A bound from hypervirial identities for a quartic potential on the line

(a) A particle on the line has H = −d²/dx² + V with V = x⁴/4 − x²/2 + 4|x| (ħ²/2m = 1). E₀ is its lowest energy among odd states. Bound E₀ from below using only the relations between the moments of an eigenstate.
(b) As in (a), with V = x⁴/2 − x²/2 + 4|x|.
(c) As in (a), with V = 2x⁴ − x²/2 + 4|x|.

Bounds are rounded outwards (lower ones down, upper ones up). Gaps and percentages come from the rounded numbers as printed.

(a) Writing ψ = xf(|x|) makes f a radial function in 3 dimensions, with ∇²f = f″ + 2f′/x and weight x². Below, x stands for |x|.

In an eigenstate the commutator of H with xⁿ⁺¹ d/dx averages to zero. Eliminating f′² by the equation of motion leaves E⟨xⁿ⟩ = ⟨xⁿV + xⁿ⁺¹V′/(2n + 2)⟩ − (n(n − 1)/4)⟨xⁿ⁻²⟩. A combination of these reads E⟨w⟩ = ⟨wU⟩, and if its weight w(x) is positive then E ≥ inf U.

Here
  n = 1: E⟨x⟩ = ⟨x⁵/2 − 3x³/4 + 5x²⟩
  n = 2: E⟨x²⟩ = ⟨5x⁶/12 − 2x⁴/3 + 14x³/3 − 1/2⟩
  n = 3: E⟨x³⟩ = ⟨3x⁷/8 − 5x⁵/8 + 9x⁴/2 − 3x/2⟩
The weight w = x³ − 14x²/5 + 2x = x(x − 7/5)² + x/25 gives wU = 3x⁷/8 − 7x⁶/6 + 3x⁵/8 + 191x⁴/30 − 437x³/30 + 10x² − 3x/2 + 7/5, and
  x(5x² − 14x + 10)(U − 23/6) = 15x⁷/8 − 35x⁶/6 + 15x⁵/8 + 191x⁴/6 − 92x³ + 311x²/3 − 275x/6 + 7 = (x − 3/2)²[(x − 2/5)²[(25/112)(x − 28/3)² + 15x³/8 + 359x²/336] + 309x³/160 + 313x²/4050] + 433x⁴/1296 + 301x³/3456 ≥ 0
so E₀ ≥ 23/6 > 3.833.

Upper bound. The mean energy of any trial state is at least E₀. The state f = e^(−a²x²/2) has ⟨xⁿ⁺²⟩/⟨xⁿ⟩ = (n + 3)/(2a²) and ⟨x⟩ = 2/(√π·a), and kinetic energy 3a²/2. So ⟨H⟩ = 3a²/2 + 15/(16a⁴) − 3/(4a²) + 8/(√π·a), which has a minimum near a = 1.21, and a = 5/4 gives E₀ ≤ 75/32 + 48/125 − 12/25 + 32/(5√π) < 5.859.

So 3.833 ≤ E₀ ≤ 5.859, a gap of 35% of the height above the bottom of the well. Numerically (uncertified) E₀ ≈ 5.8493. On the same scale the lower bound misses it by 34%, and the upper by 0.17%.

(b) Here
  n = 1: E⟨x⟩ = ⟨x⁵ − 3x³/4 + 5x²⟩
  n = 2: E⟨x²⟩ = ⟨5x⁶/6 − 2x⁴/3 + 14x³/3 − 1/2⟩
  n = 3: E⟨x³⟩ = ⟨3x⁷/4 − 5x⁵/8 + 9x⁴/2 − 3x/2⟩
The weight w = x³ − 5x²/2 + 13x/8 = x(x − 5/4)² + x/16 gives wU = 3x⁷/4 − 25x⁶/12 + x⁵ + 37x⁴/6 − 1237x³/96 + 65x²/8 − 3x/2 + 5/4, and
  x(8x² − 20x + 13)(U − 4) = 6x⁷ − 50x⁶/3 + 8x⁵ + 148x⁴/3 − 1621x³/12 + 145x² − 64x + 10 = (x − 4/3)²[(21609/640)(x − 20/49)² + x²(x − 2/3)²(6x + 22/3) + 2549x³/1152 + 271x²/8640] + 523x⁵/1152 + 1387x⁴/3456 ≥ 0
so E₀ ≥ 4.

Upper bound. The state f = e^(−a²x²/2) has ⟨xⁿ⁺²⟩/⟨xⁿ⟩ = (n + 3)/(2a²) and ⟨x⟩ = 2/(√π·a), and kinetic energy 3a²/2. So ⟨H⟩ = 3a²/2 + 15/(8a⁴) − 3/(4a²) + 8/(√π·a), which has a minimum near a = 1.31, and a = 4/3 gives E₀ ≤ 8/3 + 1215/2048 − 27/64 + 6/√π < 6.2232.

So 4.0000 ≤ E₀ ≤ 6.2232, a gap of 36% of the height above the bottom of the well. Numerically (uncertified) E₀ ≈ 6.21651. On the same scale the lower bound misses it by 36%, and the upper by 0.11%.

(c) Here
  n = 1: E⟨x⟩ = ⟨4x⁵ − 3x³/4 + 5x²⟩
  n = 2: E⟨x²⟩ = ⟨10x⁶/3 − 2x⁴/3 + 14x³/3 − 1/2⟩
  n = 3: E⟨x³⟩ = ⟨3x⁷ − 5x⁵/8 + 9x⁴/2 − 3x/2⟩
The weight w = x³ − 39x²/20 + x = x(x − 1)² + x²/20 gives wU = 3x⁷ − 13x⁶/2 + 27x⁵/8 + 29x⁴/5 − 197x³/20 + 5x² − 3x/2 + 39/40, and
  x(20x² − 39x + 20)(U − 22/5) = 60x⁷ − 130x⁶ + 135x⁵/2 + 116x⁴ − 285x³ + 1358x²/5 − 118x + 39/2 = (x − 1/2)²[(x − 9/10)²(60x³ + 38x² + 23x/10 + 1834/25) + 16(x − 861/800)² + 163/8000] + 181x/160 + 1/160 ≥ 0
so E₀ ≥ 22/5 = 4.4.

Upper bound. The state f = e^(−a²x²/2) has ⟨xⁿ⁺²⟩/⟨xⁿ⟩ = (n + 3)/(2a²) and ⟨x⟩ = 2/(√π·a), and kinetic energy 3a²/2. So ⟨H⟩ = 3a²/2 + 15/(2a⁴) − 3/(4a²) + 8/(√π·a), which has a minimum near a = 1.56, and a = 3/2 gives E₀ ≤ 27/8 + 40/27 − 1/3 + 16/(3√π) < 7.533.

So 4.400 ≤ E₀ ≤ 7.533, a gap of 42% of the height above the bottom of the well. Numerically (uncertified) E₀ ≈ 7.4839. On the same scale the lower bound misses it by 41%, and the upper by 0.66%.